Bounds on the magnetization of the t–J–V model on the ladder with unequal legs at n = 7/8

Spin-½ electrons move on an infinite one-dimensional lattice with sites A and B in each cell, and the operators c are projected so that no site is doubly occupied. Each cell's bonds, with the far end's cell offset in brackets, are of three types:
  α (one leg): A–A(1), with t = 1, V = 0.5, J = 0.3
  β (the other leg): B–B(1), with t = 0.7, V = 0.35, J = 0.15
  γ (rungs): A–B, with t = 1, V = 0.5, J = 0.3
Each site has three bonds.

  H = Σ_bonds [−t T_ij + V n_i n_j + J(S_i·S_j − (1/4) n_i n_j)],

with T_ij = Σ_σ (c†_iσ c_jσ + h.c.), n_i = n_i↑ + n_i↓ and S_i the spin at i. There are n = 7/8 electrons per site, or 7/4 per cell. Let m be twice the total Sᶻ per site, and e(m) the lowest energy per site at that m. How large can m be in a ground state, with and without a field term −b m?

Bounds are rounded outwards (lower ones down, upper ones up), and the lines' intercepts down. Percentages come from the printed numbers, and the percentage of saturation is rounded up.

Lower bounds come from Anderson's argument. In a symmetry-averaged state equivalent terms have equal means, so one cell of H − μ Σ n_i − 2bSᶻ has the same mean as any cluster operator h with the same total coefficient for each type of term. That mean is at least the lowest level of h over all particle numbers. The coefficients are optimized on the sites A0 B0 A1 B1 A2, and then on A0 B0 A1 B1 A2 B2 A3 B3 A4, in 7 s a point. Sites are named by position, so B1 is site B of cell 1. Upper bounds are from matrix-product states of bond dimension up to 56. The gap between the two is given relative to the energy 0.3804 that the lowest trial state gains over uncorrelated sites, filled at random. These have energy 0.4450.

At m = 1/8, with sites numbered from 1 as listed, the coefficients on five sites, at μ = 3.25 and b = 0.04, round to
  h = −0.49 T_13 − 0.51 T_35 − 0.7 T_24 − 0.47 T_12 − 0.53 T_34 + 0.16 S_1·S_3 + 0.14 S_3·S_5 + 0.15 S_2·S_4 + 0.08 S_1·S_2 + 0.22 S_3·S_4 − 0.005 n_1 n_3 + 0.43 n_3 n_5 + 0.3125 n_2 n_4 + 0.4 n_1 n_2 + 0.025 n_3 n_4 − 0.94 n_1 − 1.44 n_3 − 0.87 n_5 − 1.8 n_2 − 1.45 n_4 − 0.06 Sᶻ_3 − 0.02 Sᶻ_5 − 0.04 Sᶻ_2 − 0.04 Sᶻ_4.
With 0, 1, 2, … electrons the lowest levels are about 0.00, −2.66, −4.58, −5.40, −5.667, −5.669. The proved minimum gives e ≥ [−5.6694 + 3.25 × 1.75 + 0.04 × 0.25]/2 ≥ 0.0140. A separate certificate, not shown, has less rounded coefficients, and its own minimum over all particle numbers gives 0.0151.

At m = 3/4, the coefficients on five sites, at μ = 3.61 and b = 0.27, round to
  h = −0.3 T_13 − 0.7 T_35 − 0.7 T_24 − 0.48 T_12 − 0.52 T_34 + 0.14 S_1·S_3 + 0.16 S_3·S_5 + 0.15 S_2·S_4 + 0.11 S_1·S_2 + 0.19 S_3·S_4 + 0.02 n_1 n_3 + 0.405 n_3 n_5 + 0.3125 n_2 n_4 + 0.43 n_1 n_2 − 0.005 n_3 n_4 − 0.97 n_1 − 1.63 n_3 − 1.01 n_5 − 2.01 n_2 − 1.6 n_4 − 0.13 Sᶻ_1 − 0.34 Sᶻ_3 − 0.07 Sᶻ_5 − 0.22 Sᶻ_2 − 0.32 Sᶻ_4.
The levels are about 0.00, −2.92, −5.07, −6.14, −6.509, −6.507. The proved minimum gives e ≥ [−6.5090 + 3.61 × 1.75 + 0.27 × 1.5]/2 ≥ 0.1067. A separate certificate with less rounded coefficients gives 0.1071.

The table's other lower bounds, including all those on 9 sites, come from separate certificates that are not shown. Unless stated otherwise, what follows uses the better lower bound in each row. Full polarization is m = 7/8. Each certificate holds at every m, as a line of slope b below e(m).
m | lower bound, 5 sites | lower bound, 9 sites | upper bound | gap | the better bound's line
0 | 0.0125 | 0.0455 | 0.0646 | 5.0% | 0.0455
1/8 | 0.0151 | 0.0482 | 0.0653 | 4.5% | 0.0424 + 0.046m
3/8 | 0.0299 | 0.0664 | 0.0820 | 4.1% | 0.0307 + 0.095m
1/2 | 0.0522 | 0.0807 | 0.0967 | 4.2% | 0.0122 + 0.137m
5/8 | 0.0780 | 0.1012 | 0.1172 | 4.2% | −0.0226 + 0.198m
3/4 | 0.1071 | 0.1316 | 0.1459 | 3.8% | −0.0732 + 0.273m
7/8 | 0.1566 | 0.1671 | 0.1808 | 3.6% | –
At full polarization any large enough b will do, so no line is listed.

Without a field, no line may lie above a trial energy at the ground state's m. Here the state with m = 0 reaches 0.0646, so m ≤ (0.0646 − 0.0307)/0.095 ≤ 0.36. That is 42% of saturation at most. By convexity and spin reversal e(0) is the minimum, so full polarization costs at least 0.1671 − 0.0646 = 0.1025 and at most 0.1808 − 0.0455 = 0.1353 per site. To beat the state with m = 5/8, saturation needs b ≥ (0.1671 − 0.1172)/0.25 ≥ 0.199.

In a field, m minimizes e − bm. A line a + sm and a trial value Φ of e − bm then require a + (s − b)m ≤ Φ.
  At b = 0.06 the state with m = 1/8 reaches 0.0578, so m ≤ (0.0578 + 0.0226)/(0.198 − 0.06) ≤ 0.59.
  At b = 0.1 the state with m = 3/8 reaches 0.0445, so m ≥ (0.0445 − 0.0455)/(0 − 0.1) ≥ 0.01 and m ≤ (0.0445 + 0.0732)/(0.273 − 0.1) ≤ 0.69.
  At b = 0.16 the state with m = 1/2 reaches 0.0167, so m ≥ (0.0167 − 0.0424)/(0.046 − 0.16) ≥ 0.22 and m ≤ (0.0167 + 0.0732)/(0.273 − 0.16) ≤ 0.80.
  At b = 0.22 the state with m = 5/8 reaches −0.0203, so m ≥ (−0.0203 − 0.0307)/(0.095 − 0.22) ≥ 0.40.

Convexity also brackets the field that holds a given m between chords (lower limits under 0.01 are left out):
  m = 1/8: b ≤ (0.0967 − 0.0482)/0.375 ≤ 0.13
  m = 3/8: b ≤ (0.1172 − 0.0664)/0.25 ≤ 0.21
  m = 1/2: b ≥ (0.0807 − 0.0653)/0.375 ≥ 0.04 and b ≤ (0.1459 − 0.0807)/0.25 ≤ 0.27
  m = 5/8: b ≥ (0.1012 − 0.0820)/0.25 ≥ 0.07 and b ≤ (0.1808 − 0.1012)/0.25 ≤ 0.32
  m = 3/4: b ≥ (0.1316 − 0.0967)/0.25 ≥ 0.13 and b ≤ (0.1808 − 0.1316)/0.125 ≤ 0.40